A lower bound worked in full for formaldoxime (H₂CNOH), (4e, 4o)

The model geometry is planar Cs, with these bond lengths in Å: C–N 1.26; N–O 1.39; C–H1 1.09; C–H2 1.08; O–H3 0.97. Angles: O–N–C 116°, H1–C–N 124°, H2–C–N 116°, H3–O–N 105°. Dihedrals: O–N–C–H1 0°, H3–O–N–C 180°. H is the Coulomb Hamiltonian of 4 electrons in the 4 natural orbitals of a ¹A′ CASSCF/cc-pVDZ solution, with 10 inner orbitals (9 a′, 1 a″) kept full.

Orbitals (Cs labels; main atomic weights):
1 (a′): σ(C–H1); H1 1s 44%, C 2p 39%
2 (a″): π(C–N); N 2p 50%, C 2p 48%
3 (a″): π*(C–N); C 2p 52%, N 2p 45%
4 (a′): σ*(C–H1); H1 1s 53%, C 2p 23%

With E_pq = Σ_σ a†_pσ a_qσ, and leaving out the constant energy of the nuclei and inner orbitals, H = Σ h_pq E_pq + ½ Σ (pq|rs)(E_pq E_rs − δ_qr E_ps). The integrals below, rounded to whole millihartrees (mEh), define this finite model, whose lower bounds say nothing about the continuum. Those not related to them by permutation symmetry are zero.
h₁₁ = −2119, h₂₂ = −1680, h₃₃ = −1408, h₄₄ = −1222, h₁₄ = −169, h₂₃ = 153
(11|11) = 699, (22|22) = 505, (33|33) = 540, (44|44) = 708, (11|22) = 375, (11|33) = 408, (11|44) = 676, (22|33) = 510, (22|44) = 378, (33|44) = 414
(12|12) = 16, (13|13) = 25, (14|14) = 167, (23|23) = 159, (24|24) = 12, (34|34) = 21
(11|14) = 19, (11|23) = −104, (12|13) = −19, (12|24) = 12, (12|34) = −15, (13|24) = −15, (13|34) = 20, (14|22) = 81, (14|23) = −37, (14|33) = 94, (14|44) = 10, (22|23) = 35, (23|33) = 29, (23|44) = −110, (24|34) = −15

Enclose its lowest singlet energy E by a trial state and a certificate short enough to check.

Energy bounds are rounded outwards (lower ones down, upper ones up), and floors on eigenvalues and the certificate's constant are rounded down. Gaps come from the printed energies.

The determinant Φ with occupations |2200⟩ has E₀ = 2h₁₁ + 2h₂₂ + (11|11) + (22|22) + 4(11|22) − 2(12|12) = −4926. These orthogonal functions have its spin:
E₃₂²Φ/2, with coupling to Φ (23|23) = 159, lies −2h₂₂ + 2h₃₃ − (22|22) + (33|33) − 4(11|22) + 4(11|33) + 2(12|12) − 2(13|13) = 693 above it
E₄₁²Φ/2, with coupling to Φ (14|14) = 167, lies −2h₁₁ + 2h₄₄ − (11|11) + (44|44) − 4(11|22) + 4(22|44) + 2(12|12) − 2(24|24) = 1823 above it
E₃₂E₄₁Φ, with squared norm 4 and coupling to Φ −2(13|24) + 4(14|23) = −118
E₃₁²E₄₂²Φ/4, with coupling to Φ 0
On Φ and these, H − E₀ has the lower triangle [0; 159, 693; 167, 0, 1823; −118, −118, −118, 6188; 0, 167, 159, −118, 2528]. The coefficients 1, −0.22, −0.09, 0.01, 0.02 give E ≤ −4926 − 53.8001/1.0573 ≤ −4976.88. Full CI, which is numerically exact, gives E ≤ −4978.360, so the correlation energy E₀ − E is 52.360 mEh.

On 4 electrons, H is a sum over pairs of K = (h + h′)/3 + v, where h and h′ act on the pair's two electrons and v is their repulsion. A singlet has on average 3 singlet and 3 triplet pairs. Each costs at least K's lowest eigenvalue for its spin (the D condition). The normalized pair 11 has 2×(−2119)/3 + 699 = −713.7, and 12 has (−2119 − 1680)/3 + 375 ± 16. Here are K's blocks, as rounded lower triangles, each with a floor on its eigenvalues that was proved by exact elimination.
Singlet 11, 14, 22, 23, 33, 44: [−713.7; −52.8, −270.7; 16.0, 17.0, −615.0; −26.9, −30.0, 121.6, −360.3; 25.0, 28.3, 159.0, 113.1, −398.7; 167.0, −65.5, 12.0, −21.2, 21.0, −106.7] ≥ −764.6
Singlet 12, 13, 24, 34: [−875.3; −72.0, −742.7; 36.7, −52.0, −577.3; −52.0, 57.7, −74.0, −441.7] ≥ −908.6
Triplet 12, 13, 24, 34: [−907.3; −34.0, −792.7; −12.7, 22.0, −601.3; 22.0, −17.7, −44.0, −483.7] ≥ −917.4
Triplet 14: at least −604.7
Triplet 23: at least −678.4
So E ≥ −3×908.6 − 3×917.4 = −5478.0, a gap of 954% of the correlation energy.

Holes give the Q condition. The full shell has the Fock elements F₁₁ = −2119 + 699 + 2×375 − 16 + 2×408 − 25 + 2×676 − 167 = 1290, F₂₂ = −1680 + 505 + 2×375 − 16 + 2×510 − 159 + 2×378 − 12 = 1164, F₃₃ = −1408 + 540 + 2×408 − 25 + 2×510 − 159 + 2×414 − 21 = 1591, F₄₄ = −1222 + 708 + 2×676 − 167 + 2×378 − 12 + 2×414 − 21 = 2222, F₁₄ = 178 and F₂₃ = −177, and the energy tr(h + F) = −162. Its 4 holes have −F for h and the same repulsion, and form 3 singlet and 3 triplet pairs.
Singlet 11, 14, 22, 23, 33, 44: [−161.0; −57.0, −327.7; 16.0, 17.0, −271.0; −26.9, −30.0, 132.9, −249.3; 25.0, 28.3, 159.0, 124.5, −520.7; 167.0, −69.8, 12.0, −21.2, 21.0, −773.3] ≥ −824.1
Singlet 12, 13, 24, 34: [−427.0; −64.0, −527.3; 33.7, −52.0, −738.7; −52.0, 54.7, −66.0, −836.0] ≥ −873.3
Triplet 12, 13, 24, 34: [−459.0; −26.0, −577.3; −9.7, 22.0, −762.7; 22.0, −14.7, −36.0, −878.0] ≥ −889.3
Triplet 14: at least −661.7
Triplet 23: at least −567.4
So E ≥ −162 − 3×873.3 − 3×889.3 = −5449.8, a gap of 900%.

Subtracting squares first does better. Let γ_pq = ⟨E_pq⟩ and Γ_pq,rs = Σ_στ ⟨a†_pσ a†_qτ a_sτ a_rσ⟩ = Γ_qp,sr = Γ_rs,pq in a real state, so that ⟨H⟩ = Σ h_pq γ_pq + ½ Σ (pr|qs) Γ_pq,rs. ‖B‖² is ⟨B†B⟩ summed over any spin components, P†_pq = a†_p↑a†_q↓ + a†_q↑a†_p↓ (one term if p = q), and σ_pq = a†_p σ a_q with Pauli's matrices.
s₁ = ‖P†₂₂ + 0.32P†₂₃ + 0.21P†₃₃‖² = 1.2489 − 1.1024γ₂₂ − 0.1465γ₃₃ − 0.7744γ₂₃ + 0.5Γ₂₂,₂₂ + 0.1024Γ₂₃,₂₃ + 0.1024Γ₂₃,₃₂ + 0.02205Γ₃₃,₃₃ + 0.64Γ₂₂,₂₃ + 0.21Γ₂₂,₃₃ + 0.1344Γ₂₃,₃₃
s₂ = ‖P†₁₁ − 0.82P†₁₄ + 0.1P†₄₄‖² = 2.3548 − 1.6724γ₁₁ − 0.6824γ₄₄ + 1.804γ₁₄ + 0.5Γ₁₁,₁₁ + 0.6724Γ₁₄,₁₄ + 0.6724Γ₁₄,₄₁ + 0.005Γ₄₄,₄₄ − 1.64Γ₁₁,₁₄ + 0.1Γ₁₁,₄₄ − 0.164Γ₁₄,₄₄
s₃ = ‖E₁₂ − 0.9E₁₃ − 0.39E₄₃ − 0.09E₃₁‖² = 0.0081γ₁₁ + γ₂₂ + 0.9621γ₃₃ − 1.8γ₂₃ + Γ₁₂,₂₁ + 0.8181Γ₁₃,₃₁ + 0.1521Γ₃₄,₄₃ − 0.18Γ₁₁,₂₃ + 0.162Γ₁₁,₃₃ − 1.8Γ₁₂,₃₁ − 0.78Γ₁₃,₂₄ + 0.702Γ₁₃,₃₄ + 0.0702Γ₁₄,₃₃
s₄ = ‖E₁₄ − 0.13E₂₃ + 0.11E₄₁ − 0.08E₃₂‖² = 0.0121γ₁₁ + 0.0064γ₂₂ + 0.0169γ₃₃ + γ₄₄ + 1.0121Γ₁₄,₄₁ + 0.0233Γ₂₃,₃₂ + 0.22Γ₁₁,₄₄ − 0.1886Γ₁₂,₄₃ − 0.2776Γ₁₃,₄₂ + 0.0208Γ₂₂,₃₃
s₅ = ‖σ₁₄ − 0.54σ₂₂ − 0.1σ₄₁‖² = 0.03γ₁₁ + 0.8748γ₂₂ + 3γ₄₄ − 2.02Γ₁₄,₁₄ − 1.01Γ₁₄,₄₁ − 0.8748Γ₂₂,₂₂ + 0.6Γ₁₁,₄₄ + 1.944Γ₁₂,₂₄ + 0.972Γ₁₂,₄₂
s₆ = ‖σ₁₄ − 0.13σ₂₃ − 0.1σ₄₁ + 0.06σ₃₂‖² = 0.03γ₁₁ + 0.0108γ₂₂ + 0.0507γ₃₃ + 3γ₄₄ − 2.02Γ₁₄,₁₄ − 1.01Γ₁₄,₄₁ − 0.041Γ₂₃,₂₃ − 0.0205Γ₂₃,₃₂ + 0.6Γ₁₁,₄₄ − 0.292Γ₁₂,₃₄ − 0.146Γ₁₂,₄₃ + 0.544Γ₁₃,₂₄ + 0.272Γ₁₃,₄₂ + 0.0468Γ₂₂,₃₃
s₇ = ‖P†₁₁ + 0.12P†₂₂ + 0.1P†₄₄ + 0.08P†₃₃‖² = 1.0308 − γ₁₁ − 0.0144γ₂₂ − 0.0064γ₃₃ − 0.01γ₄₄ + 0.5Γ₁₁,₁₁ + 0.0072Γ₂₂,₂₂ + 0.0032Γ₃₃,₃₃ + 0.005Γ₄₄,₄₄ + 0.12Γ₁₁,₂₂ + 0.08Γ₁₁,₃₃ + 0.1Γ₁₁,₄₄ + 0.0096Γ₂₂,₃₃ + 0.012Γ₂₂,₄₄ + 0.008Γ₃₃,₄₄
s₈ = ‖E₁₃ + 0.75E₁₂ − 0.37E₄₃ + 0.02E₃₁‖² = 0.0004γ₁₁ + 0.5625γ₂₂ + 1.1369γ₃₃ + 1.5γ₂₃ + 0.5625Γ₁₂,₂₁ + 1.0004Γ₁₃,₃₁ + 0.1369Γ₃₄,₄₃ + 0.03Γ₁₁,₂₃ + 0.04Γ₁₁,₃₃ + 1.5Γ₁₂,₃₁ − 0.555Γ₁₃,₂₄ − 0.74Γ₁₃,₃₄ − 0.0148Γ₁₄,₃₃
s₉ = ‖P†₂₂ + 0.21P†₃₃ − 0.13P†₁₁ + 0.02P†₄₄‖² = 1.0614 − 0.0169γ₁₁ − γ₂₂ − 0.0441γ₃₃ − 0.0004γ₄₄ + 0.00845Γ₁₁,₁₁ + 0.5Γ₂₂,₂₂ + 0.02205Γ₃₃,₃₃ + 0.0002Γ₄₄,₄₄ − 0.13Γ₁₁,₂₂ − 0.0273Γ₁₁,₃₃ − 0.0026Γ₁₁,₄₄ + 0.21Γ₂₂,₃₃ + 0.02Γ₂₂,₄₄ + 0.0042Γ₃₃,₄₄

In ⟨H⟩ − 355.9s₁ − 62.8s₂ − 44s₃ − 288s₄ − 12.7s₅ − 71.8s₆ − 119s₇ − 29s₈ − 4s₉, these coefficients change:
constant: −1.2489×355.9 − 2.3548×62.8 − 1.0308×119 − 1.0614×4 ≥ −719.28
γ₁₁: −2119 + 1.6724×62.8 − 0.0081×44 − 0.0121×288 − 0.03×12.7 − 0.03×71.8 + 119 − 0.0004×29 + 0.0169×4 ≈ −1901.29
γ₂₂: −1680 + 1.1024×355.9 − 44 − 0.0064×288 − 0.8748×12.7 − 0.0108×71.8 + 0.0144×119 − 0.5625×29 + 4 ≈ −1355.98
γ₃₃: −1408 + 0.1465×355.9 − 0.9621×44 − 0.0169×288 − 0.0507×71.8 + 0.0064×119 − 1.1369×29 + 0.0441×4 ≈ −1438.73
γ₄₄: −1222 + 0.6824×62.8 − 288 − 3×12.7 − 3×71.8 + 0.01×119 + 0.0004×4 ≈ −1719.45
γ₁₄: −338 − 1.804×62.8 ≈ −451.29
γ₂₃: 306 + 0.7744×355.9 + 1.8×44 − 1.5×29 ≈ 617.31
Γ₁₁,₁₁: 349.5 − 0.5×62.8 − 0.5×119 − 0.00845×4 ≈ 258.57
Γ₁₂,₂₁: 16 − 44 − 0.5625×29 ≈ −44.31
Γ₁₃,₃₁: 25 − 0.8181×44 − 1.0004×29 ≈ −40.01
Γ₁₄,₁₄: 676 − 0.6724×62.8 + 2.02×12.7 + 2.02×71.8 ≈ 804.46
Γ₁₄,₄₁: 167 − 0.6724×62.8 − 1.0121×288 + 1.01×12.7 + 1.01×71.8 ≈ −81.37
Γ₂₂,₂₂: 252.5 − 0.5×355.9 + 0.8748×12.7 − 0.0072×119 − 0.5×4 ≈ 82.8
Γ₂₃,₂₃: 510 − 0.1024×355.9 + 0.041×71.8 ≈ 476.5
Γ₂₃,₃₂: 159 − 0.1024×355.9 − 0.0233×288 + 0.0205×71.8 ≈ 117.32
Γ₃₃,₃₃: 270 − 0.02205×355.9 − 0.0032×119 − 0.02205×4 ≈ 261.68
Γ₃₄,₄₃: 21 − 0.1521×44 − 0.1369×29 ≈ 10.34
Γ₄₄,₄₄: 354 − 0.005×62.8 − 0.005×119 − 0.0002×4 ≈ 353.09
Γ₁₁,₁₄: 38 + 1.64×62.8 ≈ 140.99
Γ₁₁,₂₂: 16 − 0.12×119 + 0.13×4 = 2.24
Γ₁₁,₂₃: −38 + 0.18×44 − 0.03×29 = −30.95
Γ₁₁,₃₃: 25 − 0.162×44 − 0.08×119 − 0.04×29 + 0.0273×4 ≈ 7.3
Γ₁₁,₄₄: 167 − 0.1×62.8 − 0.22×288 − 0.6×12.7 − 0.6×71.8 − 0.1×119 + 0.0026×4 ≈ 34.77
Γ₁₂,₂₄: 24 − 1.944×12.7 ≈ −0.69
Γ₁₂,₃₁: −38 + 1.8×44 − 1.5×29 = −2.3
Γ₁₂,₃₄: −30 + 0.292×71.8 ≈ −9.03
Γ₁₂,₄₂: 162 − 0.972×12.7 ≈ 149.66
Γ₁₂,₄₃: −74 + 0.1886×288 + 0.146×71.8 ≈ −9.2
Γ₁₃,₂₄: −30 + 0.78×44 − 0.544×71.8 + 0.555×29 ≈ −18.64
Γ₁₃,₃₄: 40 − 0.702×44 + 0.74×29 ≈ 30.57
Γ₁₃,₄₂: −74 + 0.2776×288 − 0.272×71.8 ≈ −13.58
Γ₁₄,₃₃: 40 − 0.0702×44 + 0.0148×29 ≈ 37.34
Γ₁₄,₄₄: 20 + 0.164×62.8 ≈ 30.3
Γ₂₂,₂₃: 70 − 0.64×355.9 ≈ −157.78
Γ₂₂,₃₃: 159 − 0.21×355.9 − 0.0208×288 − 0.0468×71.8 − 0.0096×119 − 0.21×4 ≈ 72.93
Γ₂₂,₄₄: 12 − 0.012×119 − 0.02×4 ≈ 10.49
Γ₂₃,₃₃: 58 − 0.1344×355.9 ≈ 10.17
Γ₃₃,₄₄: 21 − 0.008×119 − 0.0042×4 ≈ 20.03
Sharing each, unrounded, among its equal moments gives new integrals, and a new K.
Singlet 11, 14, 22, 23, 33, 44: [−750.40; −6.67, −483.82; 2.24, 16.97, −738.38; −21.88, −30.00, 33.94, −337.76; 7.30, 26.40, 72.93, 152.69, −435.79; 34.77, −84.95, 10.49, −21.21, 20.03, −440.12] ≥ −755.80
Singlet 12, 13, 24, 34: [−755.07; −2.27, −745.35; −0.73, −16.11, −635.15; −9.12, 34.07, −22.12, −628.39] ≥ −755.78
Triplet 12, 13, 24, 34: [−666.45; 0.03, −665.33; 0.04, −2.53, −659.15; 0.08, −3.50, 7.88, −649.07] ≥ −666.47
Triplet 14: at least −321.09
Triplet 23: at least −572.39
So E ≥ −719.28 − 3×755.80 − 3×666.47 = −4986.09, a gap of 15%, and with the short trial state −4986.09 ≤ E ≤ −4976.88.

What each square buys, with the weights optimized afresh each time:
square | E ≥ with those up to it | E ≥ with all but it
s₁ | −5111.3 | −5152.2
s₂ | −5069.2 | −5029.5
s₃ | −5040.4 | −5041.2
s₄ | −5021.6 | −5015.9
s₅ | −5016.1 | −4991.8
s₆ | −5013.1 | −4994.1
s₇ | −5005.7 | −5013.1
s₈ | −4986.2 | −5005.7
s₉ | −4985.9 | −4986.2

A semidefinite program over all squares of aa, a†a† and a†a (DQG) certifies −4980.177 (a gap of 3.5%, in 0.03 s). Adding T1 and T2′, the sums of two squares of cubic operators whose three-electron terms cancel, gives −4978.363 (a gap of 0.0057%, in 0.08 s).